Torsional levels of 1-bromo-1,1,2-trifluoroethane

Let φ be the Br–C–C–F dihedral angle of 1-bromo-1,1,2-trifluoroethane (SMILES FCC(F)(F)Br). In cm⁻¹, on 2π-periodic functions,

H = −(d/dφ)F(d/dφ) + V, F = 0.911 + 0.046 cos φ + 0.114 cos 2φ,
V = 1014 + 11 cos φ − 118 cos 2φ + 885 cos 3φ.

V was fitted to MP2/def2-TZVP energies along a relaxed scan (rms error 6 cm⁻¹), and F to the inverse reduced moment of inertia; the rounded numbers define H. Let E₀ < E₁ < … be the levels whose states are even in φ. Bound the ground level E₀ and the spacings above it, and find what they prove about the shape of 1-bromo-1,1,2-trifluoroethane. All claims are about this model, not about experiment.

Bounds, including derived ones, the tabulated min U and any figure marked "at least", are rounded outwards (lower ones down, upper ones up). Percentages come from the printed numbers.

Between 0° and 180°, V peaks at 0° (1792.0) and 119° (1955.3). The well at 59° has V = 191.043 and V″ = 7721.38, so its harmonic quantum is √(2·0.883047·7721.38) = 116.776 and its harmonic ground level 249.431. The well at 180° has V = 0.000 and V″ = 8448.00, so its harmonic quantum is √(2·0.979000·8448.00) = 128.613 and its harmonic ground level 64.307.

For any S(φ), Barta's inequality with exp S gives E₀ ≥ min U, where U = V − (FS′)′ − FS′². A cosine series S makes U a polynomial in cos φ, whose minimum is checked by Sturm's theorem.

S = −16 cos φ gives U ≈ 904.7 − 5.6 cos φ − 16.7 cos 2φ + 885.2 cos 3φ + 7.3 cos 4φ, with the minima 21.2 at 60° and 15.7 at 180°.

S = −29.47 cos φ + 8.86 cos 2φ gives a U with the minima 63.626 at 64° and 63.446 at 175°.

S = −31.22956 cos φ + 11.648425 cos 2φ + 1.426772 cos 3φ gives a U with the minima 66.102763 at 73°, 63.617695 at 171° and 63.617683 at 180°.

cosines in S | best min U found | distance to the upper bound 63.618024, relative to the zero-point energy 63.6 | time
1 | 15.6 | 76% | 60 ms
2 | 63.44 | 0.28% | 100 ms
3 | 63.61768 | 0.00054% | 200 ms

Excited levels need another argument. Keep cos mφ for m ≤ M. Within the omitted waves H ≥ 0.794m², and only the first 3 of them couple back, so a finite matrix bounds every level from below. That floor passes E₁ only from m ≈ √(249.0/0.794) = 17.7. The upper ends are Ritz values, and the results after this table use M = 48. Rows that would repeat the one above are left out.

M | E₀ | E₁ | time
8 | [−183, 117] | [−114, 308] | 6 ms
16 | [−12, 66] | [56, 251] | 10 ms
24 | [63.549, 63.638] | [248.35, 249.00] | 20 ms
32 | [63.617984, 63.618051] | [248.97739, 248.97756] | 30 ms
40 | [63.618023, 63.618024] | [248.977503, 248.977504] | 40 ms

In this table Barta's bound with 3 cosines is passed at M = 32. The lowest harmonic level, 64.307, is too high by at least 0.68.

With E₁ in [248.977503, 248.977504], the spacing E₁ − E₀ is 185.35 to 185.36. The same truncation works in the other sector, where the bounds are subtracted before rounding. Among sin mφ, the lowest level is 126.24 to 126.25 above E₀. E₀ is about 1728.4 below the lowest peak, at 0°.

Which levels belong to the well at 59°? A Ritz vector's residual, over the certified distance to the neighbouring levels, bounds the error in any probability (Davis–Kahan), here by 8×10⁻⁷. The weights from 0° to 119°, with its symmetric images, are:

level | energy | weight
E₀ | [63.618023, 63.618024] | ≤ 0.001
E₁ | [248.977503, 248.977504] | ≥ 0.999

So E₁ is the first of these levels to lie mostly in that range, and it is below the well's rim, 1955.3. That conformer of 1-bromo-1,1,2-trifluoroethane is 185.35 to 185.36 cm⁻¹ above the ground level. Against the well at 180°, the minima alone would say 191.04, and the harmonic levels 185.12.

Gaps and ratios use the printed bounds unless stated. Intermediate decimals and uncertified values are each rounded from full precision, but the harmonic levels and the differences between wells use the printed ones.